Lehmann's bounds on two ¹Σ⁺ levels of LiHeH⁴⁺ (line with spacings R and 5R/4, R = 1.25 bohr)

Two electrons move in the continuum around fixed nuclei: H, Li and He lie on a line in that order, with spacings R and 5R/4, where R = 1.25. In atomic units Ĥ = h₁ + h₂ + 1/r₁₂, with h = −∇²/2 − 1/r_H − 3/r_Li − 2/r_He. Energies omit the nuclear repulsion, 3/1.25 + 6/1.5625 + 2/2.8125 ≈ 6.951. The point group is C∞v, of whose rotations about the z axis only multiples of 45° are used to sort the states. In the sector ¹Σ⁺ (totally symmetric), the levels are E₀ ≤ E₁ ≤ …, with each multiplet counted once. Enclose the lowest few together.

Energy bounds are rounded outwards (lower ones and ρ down, upper ones up), and certified gaps are rounded up. The height above E₀ and its percentage come from the printed bounds.

The states of h below −0.81 are counted by the eigenvalues above 1 of its Birman–Schwinger kernel. Expanding that in 1950 Sturmians, with a bound on the rest, shows that eigenvalue number 32 is at most 0.97, so there are only 31: 11×σ + 6×π + 3×δ + φ. Gaussian orbitals |i⟩ approximate those, and 3×σ + 2×π more allow for correlation. Bounds on their residuals prove h ≥ Σ eᵢ|i⟩⟨i| − 0.81(1 − P), where P projects on all 38. These are the main ones used below, with their radius about the centre of charge, their mean inverse distance from each kind of centre (which shows where they sit) and their e:

orbital | √⟨r²⟩ | ⟨1/r_H⟩ | ⟨1/r_Li⟩ | ⟨1/r_He⟩ | e
1σ | 0.654 | 0.80 | 2.98 | 0.66 | −6.598
2σ | 1.35 | 0.43 | 0.79 | 2.00 | −4.242
3σ | 1.69 | 1.39 | 0.97 | 0.49 | −3.020
4σ | 1.8 | 0.50 | 0.82 | 0.77 | −2.271
5σ | 2.5 | 0.40 | 0.52 | 0.67 | −1.844
6σ | 3.2 | 0.55 | 0.52 | 0.34 | −1.461

Without repulsion a configuration has its bare energy, the sum of its e. A state with an electron outside P is only known to lie above −6.598 − 0.81 = −7.408, a ceiling on every bound from these orbitals. Bazley's projection restores part of the repulsion: by Cauchy–Schwarz, 1/r₁₂ is at least the operator that is (Q r₁₂ Q)⁻¹ on a set Q of configurations and 0 elsewhere, so that replacement lowers every level.

Alone in Q, a configuration is lifted by 1/⟨r₁₂⟩, which is less than its true ⟨1/r₁₂⟩, while the others stay at their bare energies. The lowest few are:

sector | configuration | bare | ⟨r₁₂⟩ | bare + 1/⟨r₁₂⟩ | ⟨1/r₁₂⟩
¹Σ⁺ | (1σ)² | −6.598 − 6.598 = −13.196 | 0.7383 | −11.84 | 1.86
¹Σ⁺ | 1σ 2σ | −6.598 − 4.242 = −10.840 | 1.541 | −10.19 | 0.815
¹Σ⁺ | 1σ 3σ | −6.598 − 3.020 = −9.618 | 1.451 | −8.93 | 0.948
¹Σ⁺ | 1σ 4σ | −6.598 − 2.271 = −8.869 | 1.762 | −8.30 | 0.777
¹Σ⁺ | (2σ)² | −4.242 − 4.242 = −8.484 | 1.118 | −7.59 | 1.26
¹Σ⁺ | 1σ 5σ | −6.598 − 1.844 = −8.442 | 2.575 | −8.05 | 0.526
¹Σ⁺ | 1σ 6σ | −6.598 − 1.461 = −8.059 | 2.875 | −7.71 | 0.501

That projection supplies a ρ ≤ Eₙ. Take the lowest n Ritz functions ψ of K correlated Gaussians, with upper bounds λ and residuals r = (Ĥ − λ)ψ. If their matrix of (Ĥ − x)(Ĥ − ρ) has k negative eigenvalues, then at least k levels lie between x and ρ, so Eₙ₋ₖ > x. That is Lehmann's bound. Even with half its kinetic energy, h is certified to stay above −12. So with T the electrons' kinetic energy and any s > 0, Ĥ + c ≥ (T + s)/2 for c = 24 + s/2. Dividing the product by Ĥ + c gives a weighted bound, in which (ρ + c)μ takes the place of ‖r‖² when x is near λ, for a certified μ ≥ 2⟨r|(T + s)⁻¹|r⟩. For comparison, "one by one" estimates the gap from applying that to single functions from the top down, each taking as its ρ the better of the result for the level above and Bazley's bound on it.

¹Σ⁺ has 14·15/2 (σ⊗σ) + 8·9/2 (π⊗π) + 3·4/2 (δ⊗δ) + 1·2/2 (φ⊗φ) = 148 configurations. With Q made from the lowest orbitals:

orbitals | size of Q | E₀ ≥ | E₁ ≥ | E₂ ≥
1 | 1 | −11.842 | −10.840 | −9.618
2 | 3 | −11.825 | −10.161 | −9.618
3 | 6 | −11.795 | −10.158 | −8.888
5 | 7 | −11.789 | −10.158 | −8.887
8 | 13 | −11.770 | −10.146 | −8.884
13 | 22 | −11.764 | −10.127 | −8.883
18 | 47 | −11.752 | −10.124 | −8.857
31 | 94 | −11.745 | −10.117 | −8.848
34 | 113 | −11.736 | −10.113 | −8.844
38 | 148 | −11.639 | −10.092 | −8.794

Take n = 2, ρ = −8.794, s = 5 and c = 26.5. In brackets is each Ritz value's gap to its weighted lower bound, with both rounded outwards:

K | λ₀ | λ₁ | seconds
8 | −11.413 (1.010) | −9.946 (2.181) | 0.3
16 | −11.476 (0.217) | −10.011 (0.813) | 0.5
32 | −11.491 (0.054) | −10.038 (0.171) | 1.2
64 | −11.4939 (0.0079) | −10.043 (0.023) | 3.3
128 | −11.49442 (0.00065) | −10.0439 (0.0026) | 11
256 | −11.494455 (0.000071) | −10.04403 (0.00024) | 48

At K = 256, the certified gaps compare with the estimates from the matrix's diagonal alone:

level | ‖r‖²/(ρ − λ) | unweighted gap | μ(ρ + c)/(ρ − λ) | weighted gap | one by one
E₀ | 0.645/2.700455 ≈ 0.24 | 0.25 | 1.07×10⁻⁵·17.706/2.700455 ≈ 7.0×10⁻⁵ | 0.000071 | 0.00012
E₁ | 0.531/1.25003 ≈ 0.42 | 0.43 | 1.61×10⁻⁵·17.706/1.25003 ≈ 0.00023 | 0.00024 | 0.00023

level | leading configurations (uncertified) | best enclosure | height above E₀
E₀ | (1σ)² 95% | [−11.494526, −11.494455] | —
E₁ | 1σ 2σ 95% | [−10.04427, −10.04403] | [1.450185, 1.450496] (±0.011%)